Building the Kantorovich potential of three electrons on 10 sites of a square lattice

A finite lattice model has three electrons, at most one per site. The sites are A (1,0), B (2,0), C (3,0), D (0,1), E (1,1), F (2,1), G (3,1), H (2,2), J (4,2), K (4,3):

    A B C
  D E F G
      H   J
          K

The gate-screened pair energy 100(1/r − 1/√(r² + 36)) is rounded to w = 84, 54, 34, 29, 20, 18, 17, 13, 11, 10, 9 at squared distances r² = 1, 2, 4, 5, 8, 9, 10, 13, 17, 18, 20. The mean occupations are ρ = A 0.3, B 0.4, C 0.3, D 0.2, E 0.3, F 0.4, G 0.4, H 0.4, J 0.2, K 0.1. A plan is a mixture of configurations (lists of occupied sites) with these means, and V is the least mean repulsion of any plan. No quantum state with these occupations has less.

The pair energies are
   B  C  D  E  F  G  H  J  K
A 84 34 54 84 54 29 29 13 10
B    84 29 54 84 54 34 20 13
C       17 29 54 84 29 29 17
D          84 34 18 29 11  9
E             84 34 54 17 13
F                84 84 29 20
G                   54 54 29
H                      34 29
J                         84

Given any potential u on the sites, call a configuration's repulsion minus its sum of u its net energy. If c is the lowest of the 120 net energies, averaging gives V ≥ c + Σ u_i ρ_i. Start from the Hartree potential Σ_{j≠i} w_ij ρ_j, rounded: u = A 128, B 147, C 130, D 94, E 146, F 173, G 138, H 118, J 83, K 67. The lowest is CDF, with c = 105 − 130 − 94 − 173 = −292, so V ≥ −292 + 393.7 = 101.7.

If every lowest configuration has at most k electrons in a set S, but ρ(S) > k, raising u on S by δ gains δ(ρ(S) − k), until a fuller configuration ties. Each step scans many sets for an S with a large gain. It lists the configurations that are lowest, then one that ties with them soonest and its present net energy. A site written twice counts double, and is raised by 2δ.
1. S = BFH has ρ = 1.2 but gets 1 from CDF. BFJ has 2 there, at 133 − 147 − 173 − 83 = −270, so δ = 22. Now u = (128, 169, 130, 94, 146, 195, 138, 140, 83, 67), c = −314, V ≥ 106.1.
2. S = CGHJK has ρ = 1.4 but gets 1 from BFJ, BFK, CDF. ACH has 2 there, at 92 − 128 − 130 − 140 = −306, so δ = 8. Now u = (128, 169, 138, 94, 146, 195, 146, 148, 91, 75), c = −322, V ≥ 109.3.
3. S = ADEGJK has ρ = 1.5 but gets 1 from ACH, BFJ, BFK, CDF. BEG has 2 there, at 142 − 169 − 146 − 146 = −319, so δ = 3. Now u = (131, 169, 138, 97, 149, 195, 149, 148, 94, 78), c = −325, V ≥ 110.8.
4. S = ADEFGHK has ρ = 2.1 but gets at most 2 from ACH, BEG, BFJ, BFK, CDF. AFK has 3 there, at 84 − 131 − 195 − 78 = −320, so δ = 5. Now u = (136, 169, 138, 102, 154, 200, 154, 153, 94, 83), c = −335, V ≥ 111.3.
5. S = FGHJ has ρ = 1.4 but gets 1 from ACH, AFK, BEG, BFK, CDF. AFJ has 2 there, at 96 − 136 − 200 − 94 = −334, so δ = 1. Now u = (136, 169, 138, 102, 154, 201, 155, 154, 95, 83), c = −336, V ≥ 111.7.
6. S = DEHJK has ρ = 1.2 but gets 1 from ACH, AFJ, AFK, BEG, BFK, BGH, CDF. BEH has 2 there, at 142 − 169 − 154 − 154 = −335, so δ = 1. Now u = (136, 169, 138, 103, 155, 201, 155, 155, 96, 84), c = −337, V ≥ 111.9.
7. S = CEFGHJK has ρ = 2.1 but gets 2 from ACH, AFJ, AFK, BEG, BEH, BFK, BGH, CDF. CEH has 3 there, at 112 − 138 − 155 − 155 = −336, so δ = 1. Now u = (136, 169, 139, 103, 156, 202, 156, 156, 97, 85), c = −339, V ≥ 112.
8. S = ADDEGHJK has ρ = 2.1 but gets at most 2 from ACH, AFJ, AFK, BEG, BEH, BFK, BGH, CDF, CEH. AGH has 3 there, at 112 − 136 − 156 − 156 = −336, so δ = 3. Now u = (139, 169, 139, 109, 159, 202, 159, 159, 100, 88), c = −345, V ≥ 112.3.

No set is short now, yet the lowest configurations still can't be mixed into ρ. Maximizing over all potentials at once, a linear program, gives u = (136, 166, 143, 114, 159, 197, 166, 159, 112, 100), c = −349 and V ≥ 112.8. Its lowest configurations do yield a plan, which attains that bound:
probability | configuration | repulsion | sum of u
0.2 | AFJ | 54 + 13 + 29 = 96 | 445
0.2 | BEG | 54 + 54 + 34 = 142 | 491
0.2 | CDF | 17 + 54 + 34 = 105 | 454
0.1 | AGH | 29 + 29 + 54 = 112 | 461
0.1 | BGH | 54 + 34 + 54 = 142 | 491
0.1 | BHK | 34 + 13 + 29 = 76 | 425
0.1 | CEH | 29 + 29 + 54 = 112 | 461
Hence V = 0.2·96 + 0.2·142 + 0.2·105 + 0.1·112 + 0.1·142 + 0.1·76 + 0.1·112 = 112.8, which is 83.97 below the mean field, Σ_{i<j} w_ij ρ_i ρ_j = 196.77. Relative to that 83.97, the gap was 13% initially, 4.2% after step 2, 1.8% after step 4, 1.1% after step 6 and 0.60% after step 8.

Other starting points would have given:
trial potential | u, rounded | lowest | V ≥ | gap
zero | 0, 0, 0, 0, 0, 0, 0, 0, 0, 0 | CDK | 43 | 83%
the Fermi–Amaldi potential, 2/3 of Σ_{j≠i} w_ij ρ_j | 85, 98, 87, 62, 97, 115, 92, 79, 55, 45 | CEK | 92.2 | 25%
the potential of ρ less the one unit of charge nearest the site (its own first) | 69, 96, 71, 45, 87, 123, 88, 74, 43, 30 | AFJ | 102.1 | 13%